Bounds from concavity in the extended Hubbard model on the square lattice at n = 4/5

Spin-½ electrons move on an infinite two-dimensional lattice. The bond vectors, in the lattice basis, are (1,0), (0,1). Each site has four bonds.

  H = Σ_bonds [−t T_ij + V n_i n_j] + Σ_sites U d_i,

with T_ij = Σ_σ (c†_iσ c_jσ + h.c.), n_i = n_i↑ + n_i↓ and d_i = n_i↑ n_i↓. Here t = 1, V = 0.5 and U = 1. There are n = 4/5 electrons per site, and e is the ground-state energy per site. What do energy bounds at other values of U prove about w = ⟨∂H/∂U⟩ per site, in any ground state at U = 1?

Bounds on e and w are rounded outwards (lower ones down, upper ones up). Gaps come from the printed numbers.

Here w = ⟨d_i⟩, averaged over equivalent terms. The ground state at U = 1 is a trial state at any other U, so e(U) ≤ e(1) + (U − 1)w. A lower bound at a larger U therefore limits w from below, and one at a smaller U from above.

Lower bounds come from Anderson's argument. In a symmetry-averaged state equivalent terms have equal means, so one cell of H − μ Σ n_i has the same mean as any cluster operator h with the same total coefficient for each type of term. That mean is at least the lowest level of h over all particle numbers. The coefficients are optimized on the sites 00 01 10 11, and then on 00 01 02 10 11 12 20 21, there with T_ij and S_i·S_j allowed on further pairs (S_i the spin at i), in 9 s a point. Sites are named by position, so 10 is the site at (1,0). Upper bounds are from mean-field states or strips in matrix-product states of bond dimension up to 64. The gap between the two is given relative to the energy that the upper bound gains over uncorrelated sites, filled at random so as to minimize just the on-site terms.

At U = 1, with sites numbered from 1 as listed, the coefficients on four sites, at μ = 1.64, round to
  h = −2(T_12 + T_13 + T_24 + T_34)/4 + (d_1 + d_2 + d_3 + d_4)/4 + (n_1 n_2 + n_1 n_3 + n_2 n_4 + n_3 n_4)/4 − 1.64(n_1 + n_2 + n_3 + n_4)/4.
With 0, 1, 2, … electrons the lowest levels are about 0.00, −1.41, −2.64, −2.744, −2.745, −2.31, −1.78, −0.12, 1.72. The proved minimum gives e ≥ −2.7451 + 1.64 × 0.8 ≥ −1.434. A separate certificate, not shown, has less rounded coefficients, and its own minimum over all particle numbers gives −1.433.

At U = 2, the coefficients on four sites, at μ = 2.43, round to
  h = −2(T_12 + T_13 + T_24 + T_34)/4 + 2(d_1 + d_2 + d_3 + d_4)/4 + (n_1 n_2 + n_1 n_3 + n_2 n_4 + n_3 n_4)/4 − 2.43(n_1 + n_2 + n_3 + n_4)/4.
The levels are about 0.00, −1.61, −2.98, −3.218, −3.217, −2.93, −2.41, −0.75, 1.14. The proved minimum gives e ≥ −3.2182 + 2.43 × 0.8 ≥ −1.275. A separate certificate with less rounded coefficients gives −1.274.

The table's other lower bounds, including all those on 8 sites, come from separate certificates that are not shown. Unless stated otherwise, what follows uses the better lower bound in each row.
U | lower bound, 4 sites | lower bound, 8 sites | upper bound | uncorrelated sites | gap
0 | −1.621 | −1.347 | – | – | –
0.25 | −1.562 | −1.296 | – | – | –
0.5 | −1.518 | −1.250 | −0.941 | 0.640 | 20%
0.75 | −1.475 | −1.206 | – | – | –
1 | −1.433 | −1.163 | −0.861 | 0.640 | 20%
1.5 | −1.352 | −1.085 | – | – | –
2 | −1.274 | −1.015 | −0.701 | 0.640 | 23%
3 | −1.161 | −0.892 | – | – | –
4 | −1.061 | −0.791 | – | – | –

The chords from U = 1 are:
  to 0: w ≤ (−0.861 + 1.347) ≤ 0.486
  to 0.25: w ≤ (−0.861 + 1.296)/0.75 ≤ 0.580
  to 0.5: w ≤ (−0.861 + 1.250)/0.5 ≤ 0.778
  to 0.75: w ≤ (−0.861 + 1.206)/0.25 ≤ 1.380
  to 1.5: w ≥ (−1.085 + 0.861)/0.5 ≥ −0.448
  to 2: w ≥ (−1.015 + 0.861) ≥ −0.154
  to 3: w ≥ (−0.892 + 0.861)/2 ≥ −0.016
  to 4: w ≥ (−0.791 + 0.861)/3 ≥ 0.023
So 0.023 ≤ w ≤ 0.486, from U = 4 and 0. The trial state has 0.160 (uncertified). With four sites the range is −0.067 to 0.760. The short chord to 1.5 is not the best, and over so small a step the gap 0.302 amounts to 0.60 in w.

At U = 0.5 the best chords go to 4 and 0: w ≥ (−0.791 + 0.941)/3.5 ≥ 0.042 and w ≤ (−0.941 + 1.347)/0.5 ≤ 0.812, against 0.160 in the trial state.
At U = 2 the best chords go to 4 and 0: w ≥ (−0.791 + 0.701)/2 ≥ −0.045 and w ≤ (−0.701 + 1.347)/2 ≤ 0.323, against 0.160 in the trial state.
These two ranges overlap, so they do not prove that w changes at all. Concavity also fills in the table: e(1.25) is at least the average of −1.163 and −1.085, so at least −1.124, and at most −0.861 + 0.25 × (0.486) ≤ −0.739.